Quantum free energy of scalar vibrations on the bilayer square lattice at T = 1/2

The infinite bilayer square lattice has sites A and B in each cell (r₁,r₂). The bonds are A–A(1,0), A–A(0,1), A–B, B–B(1,0), B–B(0,1) and their translates, where a bare letter means cell 0. Each site has one displacement u, with mass 1 and a pinning energy (1/2)u². Bonds have energy ½κ(u − u′)², with κ = 1 on every bond. With ħ and Boltzmann's constant 1, bound W, the excess of the quantum over the classical free energy per mode.

Bounds are rounded outwards (lower ones down, upper ones up), and the gaps between them come from the printed numbers.

W is the mean of g = T ln(sinh y/y), y = √x, over the eigenvalues x = ω² of D, the matrix of force constants. As a sum of T ln(1 + x/ν²) over Matsubara frequencies ν, g(x) has derivatives of alternating sign. The largest absolute row sum of D is 11, so x ≤ 11, and pinning gives x ≥ 1.

Summing the squares in a row of Dᵏ gives the diagonal of D²ᵏ.
D²: 6² + 5×1² = 41; D⁴: 41² + 5×12² + 8×2² + 4×1² = 2437; D⁶: 306² + 121² + 4×120² + 8×36² + 4×18² + 4×6² + 12×3² + 4×1² = 177797; D⁸: 2437² + 1176² + 4×1152² + 4×472² + 4×468² + 4×238² + 4×144² + 12×72² + 4×24² + 8×12² + 4×6² + 12×4² + 4×1² = 14773117.

For k = 0, 1, …, the moments mₖ = ⟨xᵏ⟩ begin 1, 6, 41, 306, 2437, 20406, 177797, 1599618. The means of (11 − x)xᵏ begin 5, 25, 145, 929, 6401, 46669. Those of (x − 1)xᵏ begin 5, 35, 265, 2131, 17969, 157391, and with both factors 20, 120, 784, 5472.

A Gauss, Radau or Lobatto rule replaces the spectrum by a few weighted nodes with the same moments up to order K, fixing none, one or both ends of x's range as nodes. The others are the roots of a polynomial that is orthogonal under the weight which vanishes at those ends. The rule integrates a Hermite interpolant of g, whose remainder has one sign, so rules with a node at 1 give lower bounds and the others upper bounds.
K = 1: Lobatto gives (1/2) g(1) + (1/2) g(11) ≈ 0.040 + 0.356, so W ≥ 0.396.
   Gauss gives g(6), so W ≤ 0.427.
K = 2: Radau gives (1/6) g(1) + (5/6) g(7) ≈ 0.01345 + 0.40608, so W ≥ 0.4195.
   Radau gives (5/6) g(5) + (1/6) g(11) ≈ 0.3028 + 0.1186, so W ≤ 0.4214.
K = 3: Lobatto gives (1/10) g(1) + (4/5) g(6) + (1/10) g(11) ≈ 0.00807 + 0.34119 + 0.07116, so W ≥ 0.42042.
   Gauss, from the roots of x² − 12x + 31, gives 0.5000 g(6 − √5) + 0.5000 g(6 + √5) ≈ 0.14084 + 0.27981, so W ≤ 0.42065.
K = 4: Radau, from the roots of 5x² − 69x + 218, gives (9/154) g(1) + 0.6094047 g((69 − √401)/10) + 0.3321537 g((69 + √401)/10) ≈ 0.004717 + 0.217401 + 0.198433, so W ≥ 0.420551.
   Radau, from the roots of 5x² − 51x + 110, gives 0.3321537 g((51 − √401)/10) + 0.60940475 g((51 + √401)/10) + (9/154) g(11) ≈ 0.0783017 + 0.3006881 + 0.0415874, so W ≤ 0.420578.
K = 5: Lobatto, from the roots of 5x² − 60x + 164, gives (9/218) g(1) + 0.4587156 g((30 − 4√5)/5) + 0.4587156 g((30 + 4√5)/5) + (9/218) g(11) ≈ 0.003332 + 0.142994 + 0.244859 + 0.029378, so W ≥ 0.420563.
   Gauss, from the roots of 5x³ − 90x² + 479x − 714, gives 0.204918 g((30 − √305)/5) + (36/61) g(6) + 0.204918 g((30 + √305)/5) ≈ 0.039716 + 0.251699 + 0.129152, so W ≤ 0.420567.

Gaps are relative to the last row's midpoint, W ≈ 0.421.
K | W ≥ | W ≤ | gap/W
6 | 0.42056490 | 0.42056537 | 0.00011%
7 | 0.420565104 | 0.420565171 | 1.6×10⁻⁵%
These rules and 20 exact moments took 0.04 s. The Wigner–Kirkwood series begins 1/2 − 41/360 + 17/315 − 2437/75600 ≈ 0.4078. Over a range of T, K = 7 gives:
T | W ≥ | W ≤
2 | 0.123271 | 0.123272
1 | 0.237234 | 0.237235
1/2 | 0.420565 | 0.420566
1/4 | 0.640621 | 0.640630
1/8 | 0.833896 | 0.833955

Doubling the mass of every A changes the moments to 1, 9/2, 51/2, 675/4, 9895/8, …, and K = 7 then gives 0.323762942 ≤ W′ ≤ 0.323763035. The reduced isotopic partition-function ratio r per A has ln r = 2(W − W′)/T, so 0.38720827 ≤ ln r ≤ 0.38720892, where Bigeleisen and Mayer's first-order formula gives 0.500.